Entropy of a five-state model with exclusions on the square lattice

Each site of the infinite square lattice is in one of the states a, b, c, d, e. Nearest neighbours may not form the pairs ad, ae, bc, be, cc or dd, in either order. All allowed configurations have weight 1. Bound κ = lim Z^(1/N), where Z sums these weights on a rectangle of N sites with free boundaries. The entropy per site is ln κ.

Bounds are rounded outwards (lower ones down, upper ones up). Gaps and percentages come from the printed numbers.

Let λₙ and μₙ be the growth factors of Z per row on an open strip and on a cylinder, with rows of n sites. Building Z column by column instead uses a matrix S that is symmetric, because the weights are mirror symmetric. Rayleigh's principle for S, with half of a strip as trial vector, gives κ^(n−m) ≥ λₙ/λₘ for odd m < n, and tr Sⁿ gives κⁿ ≤ μₙ for even n (Calkin–Wilf).

Each growth factor is the top eigenvalue of a transfer matrix T. Rows equivalent under spatial symmetry or exchanging a with b and c with d form one class, as do those joined by a slash, which continue alike. Entry (i, j) sums the weights of all rows of class j that can follow one of class i. Rows that are forbidden, or that nothing can follow, are left out.

Strip of 1, on a, c, e: T = [2 1 0; 1 1 1; 0 2 1], so λ₁ = 3.
Strip of 2, on aa, ab, ac, cd, ce, ee: T = [2 2 2 0 0 0; 2 2 2 1 0 0; 1 1 2 1 1 0; 0 1 2 1 2 1; 0 0 1 1 3 1; 0 0 0 2 4 1] has the characteristic factor x² − 7x + 4, so λ₂ = (7 + √33)/2 ≈ 6.3723. Closing it changes nothing, so μ₂ = λ₂.
Strip of 3, on aaa, aab, aac, aba, abd, aca, acd, ace, cac, cdc, cde, cec, ced, cee, ece, eee: T = [2 4 2 2 2 1 0 0 1 0 0 0 0 0 0 0; 2 4 2 2 2 1 1 0 0 0 0 0 0 0 0 0; 1 2 2 1 1 1 1 1 0 0 0 0 0 0 0 0; 2 4 2 2 2 1 2 0 1 1 0 0 0 0 0 0; 1 2 1 1 2 1 2 1 1 1 1 0 0 0 0 0; 1 2 2 1 2 1 2 0 1 1 0 1 0 0 0 0; 0 1 1 1 2 1 2 1 1 1 1 1 0 1 0 0; 0 0 1 0 1 0 1 1 1 1 1 1 1 1 0 0; 1 0 0 1 2 1 2 2 1 1 2 0 0 0 1 0; 0 0 0 1 2 1 2 2 1 1 2 1 0 2 1 1; 0 0 0 0 1 0 1 1 1 1 2 1 1 3 1 1; 0 0 0 0 0 1 2 2 0 1 2 1 0 2 2 1; 0 0 0 0 0 0 0 2 0 0 2 0 1 2 2 1; 0 0 0 0 0 0 1 1 0 1 3 1 1 3 2 1; 0 0 0 0 0 0 0 0 1 1 2 2 2 4 1 1; 0 0 0 0 0 0 0 0 0 2 4 2 2 4 2 1] has the characteristic factor x³ − 16x² + 31x − 10, so λ₃ ≈ 13.807.
Cylinder of 3, on aaa/aab, aac, cde, cee, eee: T = [8 3 0 0 0; 4 3 0 0 0; 0 0 3 4 1; 0 0 4 5 1; 0 0 6 6 1] has the characteristic factor x² − 11x + 12, so μ₃ = (11 + √73)/2 ≈ 9.7720.
Cylinder of 4, on aaaa, aaab, aaac, aabb, abab, abac, abdc, acac, acdc, acec, cdcd, cdce, cdee, cece, cede, ceee, eeee: T = [2 8 4 4 2 4 0 2 0 0 0 0 0 0 0 0 0; 2 8 4 4 2 4 2 1 1 0 0 0 0 0 0 0 0; 1 4 4 2 1 3 2 1 1 1 0 0 0 0 0 0 0; 2 8 4 4 2 4 2 0 0 0 0 0 0 0 0 0 0; 2 8 4 4 2 4 4 2 4 0 1 0 0 0 0 0 0; 1 4 3 2 1 4 4 2 4 1 1 1 0 0 0 0 0; 0 2 2 1 1 4 4 2 4 2 1 2 1 0 0 0 0; 1 2 2 0 1 4 4 2 4 2 1 2 0 1 0 0 0; 0 1 1 0 1 4 4 2 4 3 1 3 2 1 0 1 0; 0 0 1 0 0 1 2 1 3 3 1 3 2 1 1 1 0; 0 0 0 0 1 4 4 2 4 4 1 4 4 2 0 4 1; 0 0 0 0 0 1 2 1 3 3 1 4 4 2 1 5 1; 0 0 0 0 0 0 1 0 2 2 1 4 5 2 2 6 1; 0 0 0 0 0 0 0 1 2 2 1 4 4 3 2 6 1; 0 0 0 0 0 0 0 0 0 2 0 2 4 2 3 6 1; 0 0 0 0 0 0 0 0 1 1 1 5 6 3 3 7 1; 0 0 0 0 0 0 0 0 0 0 2 8 8 4 4 8 1] maps (27, 29, 20, 27, 37, 29, 27, 27, 29, 20, 37, 29, 27, 27, 20, 29, 37) to (718, 774, 531, 718, 979, 774, 718, 718, 774, 531, 979, 774, 718, 718, 531, 774, 979), so 979/37 ≤ μ₄ ≤ 774/29. Numerically, μ₄ ≈ 26.621.

Each eigenvalue lies between a Rayleigh quotient and the largest ratio (Tv)ᵢ/vᵢ of a positive vector (Collatz–Wielandt), and what follows uses those enclosures unrounded, or the exact values. The table takes the best m, and gives the least gap so far in ln κ over the entropy, Δ ≈ 0.79 per site. The time at n = 5 includes finding μ₅.
n | m | κ ≥ | κ ≤ | gap/Δ | time
2 | 1 | 2.1240 | 2.5244 | 22% | <0.01 s
3 | 1 | 2.1453 | – | 21% | <0.01 s
4 | 3 | 2.1808 | 2.2715 | 5.2% | 0.02 s
5 | 3 | 2.1840 | – | 5.0% | 0.08 s
6 | 5 | 2.1907 | 2.2307 | 2.3% | 0.5 s
7 | 5 | 2.1918 | – | 2.2% | 0.5 s
8 | 7 | 2.1942 | 2.2167 | 1.3% | 17 s

Parity matters here: μ₃^(1/3) = 2.138 is below κ. The trial vector may also weight the states a, b, c, d, e along each side of the strip: (4, 4, 3, 3, 1) lifts √(λ₃/λ₁) from 2.1453 to 2.1898, and (1, 1, 1, 1, 0) lifts √(λ₅/λ₃) from 2.1840 to 2.1961.

Altogether 2.1961 ≤ κ ≤ 2.2167, so 0.7866 ≤ ln κ ≤ 0.7961. Averaging each interaction independently, like Pauling, gives κ ≈ 5 × (3/5)² = 1.8000, whose logarithm lies 25% of Δ below the lower bound.